The ground-state spin of Fe₁₄ as a closed ladder of 7 rungs with crossed diagonals

All 14 sites are Fe³⁺ (s = 5/2). H = Σ J Sᵢ·Sⱼ over 35 bonds (model values, cm⁻¹):
J = 40 on 1–9, 1–14, 2–8, 2–10, 3–9, 3–11, 4–10, 4–12, 5–11, 5–13, 6–12, 6–14, 7–8, 7–13
J = 10 on the path 1–2–…–7, the path 8–9–…–14, 1–7, 1–8, 2–9, 3–10, 4–11, 5–12, 6–13, 7–14, 8–14
Without diagonalizing, which total spin from 0 to 35 has the least energy E(S)? M is the total Sᶻ.

Bounds are rounded outwards (lower ones down, upper ones up). Differences and the percentage come from the printed bounds.

Lieb–Mattis fails on the loop 1–2–8–1, with its 3 antiferromagnetic bonds. A best collinear state turns 8…14 down and frustrates 14 bonds, for an energy −4812.5 + 2×875 = −3062.5 and |M| = 0. A matrix-product state certifies E(0) ≤ −4031.4. Any sector with a lower bound above that is out.

Split H − 200M into solvable pieces and their symmetry images, whose minima add up to a lower bound. S(A) sums the spins on the sites A, and a ⊗ b → c gives the sizes of two spins and of their sum. M′ is a piece's own M:
  −10 S₁·S₈ is least at 5/2 ⊗ 5/2 → 5: 10×(−6.25) = −62.5; likewise S₂·S₉, S₃·S₁₀, S₄·S₁₁, S₅·S₁₂, S₆·S₁₃ and S₇·S₁₄
  30 S₁·S₉ − 60M′ is least at 5/2 ⊗ 5/2 → 1: 30×(−7.75) − 60×1 = −292.5 [14 images]
  5 S(1,2,8,9)² − 40M′ is least at spin 3: 5×12 − 40×3 = −60 [7 images]
Bonds in several pieces get their full J: 2×10 − 10 = 10 on 1–8; 30 + 10 = 40 on 1–9 (and bonds equivalent by symmetry). The pieces' fields total 2×60 + 2×40 = 200 on every site. Subtract the squares' s(s+1) terms, 1225. The sum is −7×62.5 − 14×292.5 − 7×60 − 1225 = −6177.5, so at M = S, E(S) ≥ −6177.5 + 200S. That reaches −4031.4 at S ≈ 10.73, and excludes S ≥ 11.

A moment bound minimizes ⟨H⟩ requiring only ⟨O†O⟩ ≥ 0 for spin polynomials O of a given degree (at degree 3, scalars and vectors on connected sites), and that S² acts as S(S+1) in the moments used. Optimality adds two facts about a sector's lowest state: ⟨[H, Sᵢ·Sⱼ×Sₖ]⟩ = 0, and ⟨[O, [H, O]]⟩ ≥ 0 for O = Σ c Sᵢ·Sⱼ. Certified bounds on E(S) (costs are for S = 0), with a dash where one wasn't run:
S | multiplets | degree 1 (7 moments, <0.1 s) ≥ | degree 2 (194, 0.2 s) ≥ | + optimality (194, 0.5 s) ≥ | + degree 3 (1772, 12 s) ≥ | trial ≤
0 | 5.6×10⁷ | −4906.0 | −4074.6 | −4065.9 | −4039.3 | −4031.4
1 | 1.7×10⁸ | −4892.4 | −4062.2 | −4053.1 | −4025.9 | −4009.0
2 | 2.6×10⁸ | −4865.2 | −4036.2 | −4026.5 | – | –
3 | 3.4×10⁸ | −4824.5 | −3996.6 | – | – | –
4 | 4.0×10⁸ | −4770.2 | −3943.1 | – | – | –
5 | 4.4×10⁸ | −4702.3 | −3875.3 | – | – | –
6 | 4.5×10⁸ | −4620.8 | −3793.3 | – | – | –
7 | 4.4×10⁸ | −4525.8 | −3697.0 | – | – | –
8 | 4.2×10⁸ | −4417.2 | −3586.2 | – | – | –
9 | 3.8×10⁸ | −4295.0 | −3460.7 | – | – | –
10 | 3.3×10⁸ | −4159.2 | −3320.4 | – | – | –
The spins not listed are already excluded.

Degree 1 removes none; degree 2 removes S = 3 to 10; optimality removes S = 2; degree 3 removes S = 1. E(0) is enclosed to 7.9 cm⁻¹ (0.20% of 4031.4). So the ground state has S = 0, as the collinear state suggests. The lowest level of another spin lies between −4026.5 + 4031.4 = 4.9 and −4009 + 4039.3 = 30.3 cm⁻¹ higher.

Uncertified, symmetrized ⟨Sᵢ·Sⱼ⟩ at S = 0 in the last relaxation (trial state in brackets), for one bond of each symmetry class: −4.96 (−5.06) on 1–2, 5.35 (5.45) on 1–8, −6.64 (−6.62) on 1–9.